A particle in a convex octagon

The vertices are A(2, 0), B(8, 0), C(9, 3), D(9, 6), E(6, 8), F(4, 8), G(2, 7) and H(0, 1). Bound the lowest eigenvalue λ of the continuum −∇² with hard walls.

Bounds are rounded outwards (lower ones down, upper ones up), and mean energies are rounded up. Gaps and errors come from the printed bounds.

Each side has a linear function d that vanishes on it, and a point's distance from it is d/|∇d|.

side | function | length | value at (5, 4) | length/distance
AB | d₁ = y | 6 | 4 | 3/2
BC | d₂ = y + 24 − 3x | √10 | 13 | 10/13
CD | d₃ = 9 − x | 3 | 4 | 3/4
DE | d₄ = 36 − 2x − 3y | √13 | 14 | 13/14
EF | d₅ = 8 − y | 2 | 4 | 1/2
FG | d₆ = x + 12 − 2y | √5 | 9 | 5/9
GH | d₇ = 3x + 1 − y | 2√10 | 12 | 5/3
HA | d₈ = x + 2y − 2 | √5 | 11 | 5/11

The area is S = 57.5, the perimeter P = 28.565, and the last column adds up to Q = 7.1246. As 11d₁ + 3d₄ + 2d₇ = 110, the inradius is R ≤ 110/(11 + 3√13 + 2√10) ≤ 3.909. With j = 2.4048255… the first zero of J₀, the classical inequalities for convex regions give:

name | inequality | bound
Hersch | λ ≥ (π/2R)² | 0.1614
Makai | λ ≥ (πP/4S)² | 0.1522
Faber–Krahn | λ ≥ πj²/S | 0.3159
Pólya–Szegő | λ ≤ j²Q/2S | 0.3583
Pólya | λ ≤ (πP/2S)² | 0.6090

Next, |∇ψ|² = (1/10)(∂xψ + 3∂yψ)² + (1/10)(3∂xψ − ∂yψ)². The longest chords in these directions are (8/3)×(1, 3) (between E and (10/3, 0)) and (5/2)×(3, −1) (between C and (3/2, 11/2)). On a chord t×v, the squared derivative along v costs at least π²/t², so λ ≥ π²(9/640 + 2/125) ≥ 0.2967.

Barta's bound is the infimum of −∇²φ/φ for a positive φ. With φ = d₁^0.8 d₂^0.7 d₃^0.3 d₄^0.3 d₅^0.7 d₆^0.1 d₇^0.9 d₈^0.2 that ratio is

0.16/d₁² + 2.1/d₂² + 0.21/d₃² + 2.73/d₄² + 0.21/d₅² + 0.45/d₆² + 0.9/d₇² + 0.8/d₈² − 1.12/(d₁d₂) + 1.44/(d₁d₄) + 1.12/(d₁d₅) + 0.32/(d₁d₆) + 1.44/(d₁d₇) − 0.64/(d₁d₈) − 1.26/(d₂d₃) − 1.26/(d₂d₄) + 0.98/(d₂d₅) + 0.7/(d₂d₆) + 12.6/(d₂d₇) + 0.28/(d₂d₈) − 0.36/(d₃d₄) + 0.06/(d₃d₆) + 1.62/(d₃d₇) + 0.12/(d₃d₈) − 1.26/(d₄d₅) − 0.24/(d₄d₆) + 1.62/(d₄d₇) + 0.96/(d₄d₈) − 0.28/(d₅d₆) − 1.26/(d₅d₇) + 0.56/(d₅d₈) − 0.9/(d₆d₇) + 0.12/(d₆d₈) − 0.36/(d₇d₈).

Exact Bernstein coefficients on 11 triangles show it to be at least 0.246. At (5.3, 4.1), where d = (4.1, 12.2, 3.7, 13.1, 3.9, 9.1, 12.8, 11.5), it is 0.2474. This bound is below Faber–Krahn's.

Crouzeix–Raviart elements prove λ₂ ≥ 0.788, so Temple's bound is mean − variance/(0.788 − mean). The trial states are d₁d₂d₃d₄d₅d₆d₇d₈ times a polynomial. The mean energy and variance below belong to the polynomial that is best for Temple, and Rayleigh's upper bound has its own.

degree | terms | mean | variance | Temple | Rayleigh | gap/Rayleigh | time
0 | 1 | 0.4030 | 0.0858 | 0.1801 | 0.4030 | 55% | 10 ms
1 | 3 | 0.3870 | 0.07985 | 0.1878 | 0.3786 | 50% | 10 ms
2 | 6 | 0.37808 | 0.068203 | 0.2116 | 0.3519 | 40% | 10 ms
4 | 15 | 0.3842 | 0.0611 | 0.2328 | 0.3386 | 31% | 20 ms
6 | 28 | 0.3843 | 0.05408 | 0.2503 | 0.3342 | 25% | 40 ms
8 | 45 | 0.3820 | 0.04859 | 0.2623 | 0.3327 | 21% | 70 ms

Lehmann–Goerisch with 1041 quintic finite-element functions gives 0.3315164 ≤ λ ≤ 0.3315170. Measured from the latter, Temple's error at degree 8 is about 59 times Rayleigh's. At C, with 161.6°, ψ grows as r^1.11, but these polynomials as r².